Nine protons in the 0h11/2 shell with a schematic force: bounds on the lowest I = 15/2 level

Nine protons occupy one j = 11/2 orbit, a finite basis of 12 states. In MeV,
H = −n₀ + n₂ + 3 n₄ − 3 n₆ + n₈ + 3 n₁₀,
where n_J counts the pairs of angular momentum J = 0, 2, …, 10. Bound E, the lowest of the two levels with total spin I = 15/2.

Bounds are rounded outwards (lower ones down, upper ones up). Gaps and percentages come from the printed numbers.

⟨H⟩ depends only on the mean n_J ≥ 0, so minimizing it under any conditions that every state obeys bounds E from below. There are 9·8/2 = 36 pairs, so E ≥ 36·(−3) = −108. Written as a sum over pairs, I² fixes X = 6 n₂ + 20 n₄ + 42 n₆ + 72 n₈ + 110 n₁₀ at I(I + 1) + 9·7·j(j + 1) = 255/4 + 9009/4 = 2316. These sum rules give −37.06, at n₆ = 411/17 and n₁₀ = 201/17.

The square of the rank-k multipole operator (k = 2, …, 11) can't be negative. Recoupled into pairs, it is G_k = 9 + 2 Σ R_k(J) n_J ≥ 0, with R_k(J) = −12{11/2 11/2 J; 11/2 11/2 k} (a 6j symbol). The three holes form pairs too. In a channel of w = 2J + 1 states, reordering the operators counts h_J = n_J + w(1 − 2·9/12) ≥ 0 of them, so n₀ ≥ 1/2, n₂ ≥ 5/2, n₄ ≥ 9/2, n₆ ≥ 13/2, n₈ ≥ 17/2 and n₁₀ ≥ 21/2. With v particles unpaired (the seniority), the quasi-spin Casimir gives n₀ = (9 − v)(5 − v)/24. Only v = 3 occurs here, so n₀ = 1/2.

Of these 17 inequalities the minimum violates nine. Each step imposes the violated one that raises the bound most. Only the closest runners-up are named, and bounds come from the unrounded minima.
1. Imposing n₄ ≥ 9/2 gives E ≥ −1.33, at n₄ = 9/2, n₆ ≈ 18.22 and n₁₀ = 903/68. In its place, G₉ (which was −9.8) would give −1.64, G₅ (which was −15) would give −16.55 and n₂ ≥ 5/2 would give −19.12.
2. G₉ = 9 − (646646 n₀ − 260338 n₂ + 35853 n₄ + 250705 n₆ + 53767 n₈ + 1859 n₁₀)/323323 is −5.70 there. Imposing G₉ ≥ 0 gives E ≥ 19.26, at n₂ ≈ 2.87, n₄ = 9/2, n₆ ≈ 13.83 and n₁₀ ≈ 14.80. In its place, n₂ ≥ 5/2 would give 16.61, G₅ (which was −8.7) would give 10.34 and n₈ ≥ 17/2 would give 10.17.
3. Imposing n₀ ≥ 1/2 gives E ≥ 23.47, at n₀ = 1/2, n₂ ≈ 3.06, n₄ = 9/2, n₆ ≈ 12.74 and n₁₀ ≈ 15.21. In its place, n₈ ≥ 17/2 would give 22.49.
4. Imposing n₈ ≥ 17/2 gives E ≥ 26.69, at n₀ = 1/2, n₂ ≈ 1.90, n₄ = 9/2, n₆ ≈ 9.75, n₈ = 17/2 and n₁₀ ≈ 10.85. In its place, G₅ (which was −7.2) would give 26.46.
5. Imposing n₂ ≥ 5/2 gives E ≥ 30.97, at n₀ = 1/2, n₂ = 5/2, n₄ = 9/2, n₆ = 601/68, n₈ = 17/2 and n₁₀ = 759/68.
Now all 17 hold, and G₉ is no longer tight. The linear program's multipliers give a certificate, in which no term after the first is negative in this sector. Using Σ n_J = 36,
H = 1053/34 + (135/17) h₄ + (97/17) h₀ + (23/17) h₈ + (122/17) h₂ + (3/34) (X − 2316) ≥ 1053/34.
Leaving out one group at a time, the linear program falls to 22.33 without the hole pairs, and can spare seniority, the even-rank G_k or the odd-rank G_k.

Trial states in this sector bound E from above. One of greatest G₂, with n_J ≈ 0.50, 3.40, 4.53, 7.20, 8.90, 11.47, gives E ≤ 38.19. The best I = 15/2 vector in 7 determinants (7 ms), with n_J ≈ 0.50, 2.61, 4.60, 8.24, 9.02, 11.02, gives E ≤ 33.29. The best vector's excess of 2.32 MeV over 30.97 comes from the certificate's terms (multiplier times value in the unrounded state), led by (122/17)·0.113 for h₂ (35%), (135/17)·0.0995 for h₄ (34%) and (23/17)·0.524 for h₈ (31%).

For O of the form a†a†a† (T1) or a†a†a (T2), the three-body terms of O†O + OO† ≥ 0 cancel, which leaves 28 matrix conditions on the n_J, of size ≤ 6. Step 5 violates two, above all T2 at rank 7/2. That one implies −145 n₀ + 164 n₂ + 114 n₄ − 79 n₆ + 39 n₈ − 44 n₁₀ ≥ 0, where step 5 has −7.3, and this cut alone gives 31.06. With all 28, a minimum (uncertified) has n_J ≈ 0.50, 2.50, 4.50, 8.68, 8.78, 11.04.
conditions | E ≥ | gap | time
sum rules | −37.06 | 1176% | <1 ms
linear program | 30.97 | 39% | 1 ms
+ T1 | 30.97 | 39% | 20 ms
+ T2 | 31.35 | 32% | 40 ms
Gaps to the upper bound are shares of the 5.98 MeV of binding below 39.27, the mean energy of all states. So 31.35 ≤ E ≤ 33.29 MeV, with the lower bound from the T2 row, whose own certificate isn't printed.

Adding ⟨H⟩ ≤ 33.29 and extremizing each n_J encloses its mean in the true lowest state.
J | linear program | + T1, T2
0 | 0.50 to 0.50 | 0.50 to 0.50
2 | 2.50 to 2.83 | 2.50 to 2.83
4 | 4.50 to 4.80 | 4.50 to 4.80
6 | 7.92 to 8.84 | 7.92 to 8.68
8 | 8.50 to 10.04 | 8.50 to 10.04
10 | 10.50 to 11.34 | 10.50 to 11.34